Counting the bound states of a sech-type well in two-dimensional hyperbolic space

(a) A particle in two-dimensional hyperbolic space of curvature −1 has H = −∇² + V with V = −12 sech²r − sech⁴r (ħ²/2m = 1), where r is the distance from a fixed point. How many levels E₀ < E₁ < … lie below the continuum among radial states? Also enclose the highest of them.
(b) As in (a), with V = −12 sech²r − 2 sech⁴r.
(c) As in (a), with V = −12 sech²r − 6 sech⁴r.

Bounds are rounded outwards (lower ones down, upper ones up). Gaps and percentages come from the rounded numbers as printed.

(a) All levels below are those among radial states. Here ∇²ψ = ψ″ + ψ′ coth r, with weight sinh r. Put y = sech²r ∈ (0, 1], so that y′ = −2y tanh r, tanh²r = 1 − y and V = −12y − y². The continuum starts at 1/4, which is also the min–max value of any level that doesn't exist.

The Pöschl–Teller potential V₀ = −20y has levels eₙ = 1/4 − (7/2 − 2n)² for n < 7/4, and a continuum from 1/4. Since
  V − V₀ = 8y − y² = y(8 − y) ≥ 0
min–max gives E₂ ≥ 1/4. So there are at most two levels among radial states.

Take φ = sech r and the orthogonal χ = (y − 1/3)φ. Matrix elements are taken as (g, Hh) = ∫(g′h′ + Vgh). Averaging over the normalized φ², ⟨yⁿ⁺¹⟩/⟨yⁿ⟩ = (2n + 1)/(2n + 3), so ⟨y⟩ = 1/3, ⟨y²⟩ = 1/5, ⟨y³⟩ = 1/7 and ⟨y⁴⟩ = 1/9. Then
  (φ, Hφ) = ⟨1 − 13y − y²⟩ = 1 − 13/3 − 1/5 = −53/15
  (φ, Hχ) = ⟨−1/3 + 22y/3 − 44y²/3 − y³⟩ = −1/3 + 22/9 − 44/15 − 1/7 = −304/315
  (χ, Hχ) = ⟨1/9 − 31y/9 + 170y²/9 − 61y³/3 − y⁴⟩ = 1/9 − 31/27 + 34/9 − 61/21 − 1/9 = −52/189
  ‖χ‖² = ⟨1/9 − 2y/3 + y²⟩ = 1/9 − 2/9 + 1/5 = 4/45
The Ritz values solve (E + 53/15)(E + 65/21) = 23104/2205, so E₀ ≤ −116/35 − √((23/105)² + 23104/2205) < −6.5586 and E₁ ≤ −116/35 + √((23/105)² + 23104/2205) < −0.0699. That is below 1/4, so the count among radial states is exactly two.

The Pöschl–Teller potential V₀ = −32499y/2500 has levels eₙ = 1/4 − (66/25 − 2n)² for n < 33/25, and a continuum from 1/4. Since
  V − V₀ + 1/500 = 1/500 + 2499y/2500 − y² = (1 − y)(1/2500 + y) + 1/625 ≥ 0
min–max gives E₁ ≥ −399/2500 − 1/500 = −101/625.

So −0.1616 ≤ E₁ ≤ −0.0699, a gap of 28% of its binding energy (0.327). Numerically (uncertified) E₁ ≈ −0.07747. On the same scale the lower bound misses it by 26%, and the upper by 2.3%.

(b) Put y = sech²r ∈ (0, 1], so that y′ = −2y tanh r, tanh²r = 1 − y and V = −12y − 2y².

The Pöschl–Teller potential V₀ = −20y has levels eₙ = 1/4 − (7/2 − 2n)² for n < 7/4, and a continuum from 1/4. Since
  V − V₀ = 8y − 2y² = y(8 − 2y) ≥ 0
min–max gives E₂ ≥ 1/4. So there are at most two levels among radial states.

Take φ = (sech r)^(5/4) and the orthogonal χ = (y − 3/7)φ. Averaging over the normalized φ², ⟨yⁿ⁺¹⟩/⟨yⁿ⟩ = (4n + 3)/(4n + 7), so ⟨y⟩ = 3/7, ⟨y²⟩ = 3/11, ⟨y³⟩ = 1/5 and ⟨y⁴⟩ = 3/19. Then
  (φ, Hφ) = ⟨25/16 − 217y/16 − 2y²⟩ = 25/16 − 93/16 − 6/11 = −211/44
  (φ, Hχ) = ⟨−75/112 + 79y/8 − 1703y²/112 − 2y³⟩ = −75/112 + 237/56 − 5109/1232 − 2/5 = −379/385
  (χ, Hχ) = ⟨225/784 − 669y/112 + 18787y²/784 − 2335y³/112 − 2y⁴⟩ = 225/784 − 2007/784 + 56361/8624 − 467/112 − 6/19 = −2284/10241
  ‖χ‖² = ⟨9/49 − 6y/7 + y²⟩ = 9/49 − 18/49 + 3/11 = 48/539
The Ritz values solve (E + 211/44)(E + 571/228) = 143641/13200, so E₀ ≤ −4577/1254 − √((2873/2508)² + 143641/13200) < −7.1419 and E₁ ≤ −4577/1254 + √((2873/2508)² + 143641/13200) < −0.1579. That is below 1/4, so the count among radial states is exactly two.

The Pöschl–Teller potential V₀ = −8774y/625 has levels eₙ = 1/4 − (139/50 − 2n)² for n < 139/100, and a continuum from 1/4. Since
  V − V₀ = 1274y/625 − 2y² = y(1274/625 − 2y) ≥ 0
min–max gives E₁ ≥ −224/625.

So −0.3584 ≤ E₁ ≤ −0.1579, a gap of 48% of its binding energy (0.414). Numerically (uncertified) E₁ ≈ −0.16379. On the same scale the lower bound misses it by 47%, and the upper by 1.4%.

(c) Put y = sech²r ∈ (0, 1], so that y′ = −2y tanh r, tanh²r = 1 − y and V = −12y − 6y².

The Pöschl–Teller potential V₀ = −20y has levels eₙ = 1/4 − (7/2 − 2n)² for n < 7/4, and a continuum from 1/4. Since
  V − V₀ = 8y − 6y² = y(8 − 6y) ≥ 0
min–max gives E₂ ≥ 1/4. So there are at most two levels among radial states.

Take φ = (sech r)^(3/2) and the orthogonal χ = (y − 1/2)φ. Averaging over the normalized φ², ⟨yⁿ⁺¹⟩/⟨yⁿ⟩ = (n + 1)/(n + 2), so ⟨y⟩ = 1/2, ⟨y²⟩ = 1/3, ⟨y³⟩ = 1/4 and ⟨y⁴⟩ = 1/5. Then
  (φ, Hφ) = ⟨9/4 − 57y/4 − 6y²⟩ = 9/4 − 57/8 − 2 = −55/8
  (φ, Hχ) = ⟨−9/8 + 99y/8 − 57y²/4 − 6y³⟩ = −9/8 + 99/16 − 19/4 − 3/2 = −19/16
  (χ, Hχ) = ⟨9/16 − 141y/16 + 28y² − 73y³/4 − 6y⁴⟩ = 9/16 − 141/32 + 28/3 − 73/16 − 6/5 = −131/480
  ‖χ‖² = ⟨1/4 − y + y²⟩ = 1/4 − 1/2 + 1/3 = 1/12
The Ritz values solve (E + 55/8)(E + 131/40) = 1083/64, so E₀ ≤ −203/40 − √((9/5)² + 1083/64) < −9.565 and E₁ ≤ −203/40 + √((9/5)² + 1083/64) < −0.584. That is below 1/4, so the count among radial states is exactly two.

The Pöschl–Teller potential V₀ = −456y/25 has levels eₙ = 1/4 − (33/10 − 2n)² for n < 33/20, and a continuum from 1/4. Since
  V − V₀ = 156y/25 − 6y² = y(156/25 − 6y) ≥ 0
min–max gives E₁ ≥ −36/25.

So −1.440 ≤ E₁ ≤ −0.584, a gap of 101% of its binding energy (0.848). Numerically (uncertified) E₁ ≈ −0.5979. On the same scale the lower bound misses it by 99%, and the upper by 1.6%.